Adsorption–desorption dynamics of a lattice gas with excluded distances

Each site of an infinite chain is empty (0) or holds a particle (1). There may be no pair of particles at distance 3. A configuration's weight has a factor 2 for each pair of particles at distance 1 and 1/2 for each pair of particles at distance 2. A particle leaves at rate 1, and an empty site fills at the rate new weight/old weight. Bound the generator's gap Δ in equilibrium.

All bounds are rounded outwards (lower ones down, upper ones up). The percentage width comes from the printed bounds, as does the percentage after “at least”, which is rounded down.

Minus the generator is H = Σhᵢ, where hᵢ flips site i (the dot), and is a projector times the sum g of its two rates:
context | 0 → 1 | 1 → 0 | g
000·000 000·110 011·000 | 1 | 1 | 2
000·010 010·000 | 1/2 | 1 | 3/2
000·100 001·000 | 2 | 1 | 3
001·100 | 4 | 1 | 5
010·010 | 1/4 | 1 | 5/4
Elsewhere its value is forced.
The moves connect all fillings of 4 or more sites, so only constants are invariant.

Path coupling gives Δ ≥ κ if a one-site difference between two copies always heals faster, by κ, than it spreads. It spreads to a neighbour at the difference of that neighbour's two flip rates. The worst contexts, one for each net rate:
context | healing rate | spreading rates at offsets −3,−2,−1,1,2,3 | net
000000·000000 | 2 | 1, 1/2, 1, 1, 1/2, 1 | −3
000010·000110 | 3/2 | 2, 0, 2, 0, 0, 1 | −7/2
000000·010000 | 3/2 | 1, 1/2, 0, 2, 0, 2 | −4
000010·000100 | 3/2 | 2, 0, 2, 0, 1/4, 2 | −19/4
001010·010100 | 5/4 | 4, 0, 0, 0, 0, 4 | −27/4
So it fails.

On 2 free sites (in parentheses) between fixed ones, the nonzero blocks of H are
000(00,01,10,11)000: [[2,−1,−1,0], [−1,3,0,−2], [−1,0,3,−2], [0,−1,−1,2]], eigenvalues 0, 2, 3, 5
000(00,10)001 (and 5 more with this spectrum): [[1,−1], [−1,1]], eigenvalues 0, 2
000(00,01)010 (and 5 more with this spectrum): [[1,−1], [−2,2]]/2, eigenvalues 0, 3/2
000(00,01,10,11)100 (and 1 more with this spectrum): [[5,−4,−1,0], [−2,4,0,−2], [−2,0,10,−8], [0,−2,−2,4]]/2, characteristic polynomial x(2x − 7)(x² − 8x + 11), eigenvalues 0, 4 − √5, 7/2, 4 + √5
001(00,10)001 (and 1 more with this spectrum): [[2,−2], [−1,1]], eigenvalues 0, 3
001(00,01)010 (and 3 more with this spectrum): [[1,−1], [−4,4]]/4, eigenvalues 0, 5/4

On 3 free sites, the slowest blocks of H are
000(000,001,100,101)010 (and 1 more with this spectrum): [[6,−2,−4,0], [−4,6,0,−2], [−4,0,5,−1], [0,−4,−4,8]]/4, characteristic polynomial x(16x³ − 100x² + 196x − 121), eigenvalues 0, 1.30, 1.91, 3.03
000(000,001,010,011)100 (and 3 more with this spectrum): [[5,−4,−1,0], [−2,4,0,−2], [−2,0,10,−8], [0,−2,−2,4]]/2, characteristic polynomial x(2x − 7)(x² − 8x + 11), eigenvalues 0, 4 − √5, 7/2, 4 + √5
000(000,010)101 (and 7 more with this spectrum): [[1,−1], [−2,2]]/2, eigenvalues 0, 3/2
001(000,010)100 (and 3 more with this spectrum): [[1,−1], [−4,4]]/4, eigenvalues 0, 5/4
010(000,001,100,101)010: [[4,−2,−2,0], [−4,5,0,−1], [−4,0,5,−1], [0,−4,−4,8]]/4, characteristic polynomial x(4x − 5)(4x² − 17x + 17), eigenvalues 0, 5/4, (17 − √17)/8, (17 + √17)/8

The transfer matrix on 000, 001, 010, 011, 100, 101, 110, 111 is [[2,2,0,0,0,0,0,0], [0,0,2,4,0,0,0,0], [0,0,0,0,2,1,0,0], [0,0,0,0,0,0,2,2], [2,0,0,0,0,0,0,0], [0,0,2,0,0,0,0,0], [0,0,0,0,2,0,0,0], [0,0,0,0,0,0,2,0]]/2. From (x + 1)(2x⁷ − 4x⁶ + 3x⁵ − 2x⁴ − 4x² + 2) = 0 its top eigenvalue is 1.671, with left vector (1, 0.5984, 0.4362, 0.7162, 0.6710, 0.1305, 0.6851, 0.4286) and right (1, 0.6710, 0.4362, 0.3426, 0.5984, 0.2611, 0.3581, 0.2143). Unrounded, these give P(0000) = 0.229, P(0001) = 0.154, P(0010) = 0.060, P(0011) = 0.094, P(0100) = 0.060, P(0101) = 0.013, P(0110) = 0.059, P(0111) = 0.035, P(1000) = 0.154, P(1010) = 0.013, P(1100) = 0.094, P(1110) = 0.035.

Upper bounds. A test function Σₓe^(ikx)uₓ gives Δ ≤ f/S, its Dirichlet form over its variance, per site. Below, [w] is 1 where the string w occurs and 0 elsewhere. For u = [0] at k = π/3, f sums probability × rate × |change|² over one direction of each move that contributes: (1→0) 0.296 × 1 × 1. S is the Fourier sum of the covariances at all distances, and both come from unrounded values. The best few distinct bounds from each length of string, with k the best multiple of π/2 or π/3 for each u:
u | mean | covariance at distance 0, 1, … | k | S | f | Δ ≤
[0] | 0.704 | 0.208, 0.0415, −0.0394 | π/3 | 0.710 | 0.296 | 0.417
[00] | 0.537 | 0.249, 0.0948, −0.0591 | π/3 | 0.9531 | 0.4067 | 0.427
[01] | 0.167 | 0.139, −0.0279, −0.0148 | π/3 | 0.258 | 0.202 | 0.783
[000] | 0.383 | 0.236, 0.0825, −0.00958 | π/3 | 0.6974 | 0.4512 | 0.647
[001] | 0.154 | 0.130, −0.0237, −0.0237 | π/3 | 0.259 | 0.178 | 0.688
[0001] | 0.154 | 0.130, −0.0237, −0.0237, −0.0237 | π/3 | 0.259 | 0.178 | 0.688
Optimizing u on 4, 5, 6, 7, 9 sites (4, 6, 9, 18, 50 parameters, 0.06 s) gives Δ ≤ 0.378, 0.376, 0.366, 0.345, 0.345 at k = π/3.

Lower bounds. Let εₘ be the least nonzero level of m consecutive terms with the worst fixed boundary. Terms more than 3 apart commute, so their products are ≥ 0, and ‖h‖ ≤ 5. Squaring the block and adding its translates, as Knabe did, then gives Δ ≥ (mεₘ − 3² × 5)/(m − 3), which no length below makes positive. More flexibly, a semidefinite program makes Σᵢⱼhᵢhⱼ/(m − |i − j|) − γΣhᵢ/m + Y⊗1 − 1⊗Y ≥ 0 on the block, where Y acts on the excited states of m − 1 terms, within each class of strings that they connect. Over all translates Y cancels and only distant products are missing, so H² ≥ γH and Δ ≥ γ.
m | largest matrix | εₘ ≥ | that boundary | unknowns in Y | γ | seconds
4 | 12 | 0.8943 | 000…000 | 109 | fails (≈ −0.44) | 0.05
5 | 18 | 0.7204 | 000…000 | 341 | fails (≈ −0.39) | 0.1
6 | 27 | 0.7204 | 000…001 | 974 | fails (≈ −0.25) | 0.4
7 | 45 | 0.6071 | 000…000 | 2660 | 0.235 | 4
8 | 75 | 0.5892 | 000…000 | 7198 | 0.253 | 53
9 | 125 | 0.5533 | 010…010 | – | not run | 0.08

What mattered at m = 7. Each version of that inequality is limited by a worst block state (uncertified), whose products at distance 0, 1, … add up to about the best γ, in units of its energy. With Y = 0 it has 17.3, 5.5, 3.7, 47.0, 3.7, 5.5, 17.3% of its energy on successive terms (averaged over degenerate states), whereas Y forces equal shares.
version | % of its energy in the leading contexts | products by distance | γ
Y = 0 | 000·100: 28, 001·000: 28, 000·000: 25, 000·010: 5, the rest: 14 | 2.574, −0.212, −0.090, −2.674, 0.016, ≈0, ≈0 | none
no products beyond distance 3 | 000·000: 25, 000·110: 14, 011·000: 14, 000·100: 13, the rest: 34 | 2.207, −0.183, −0.252, −2.054 | none
full | 000·000: 26, 000·100: 14, 001·000: 14, 000·110: 13, the rest: 33 | 2.235, −0.208, −0.239, −1.641, 0.011, 0.026, 0.051 | 0.235

So 0.253 ≤ Δ ≤ 0.345, a width of 27% of the upper bound. The level ε₉ exceeds Δ by at least 60%.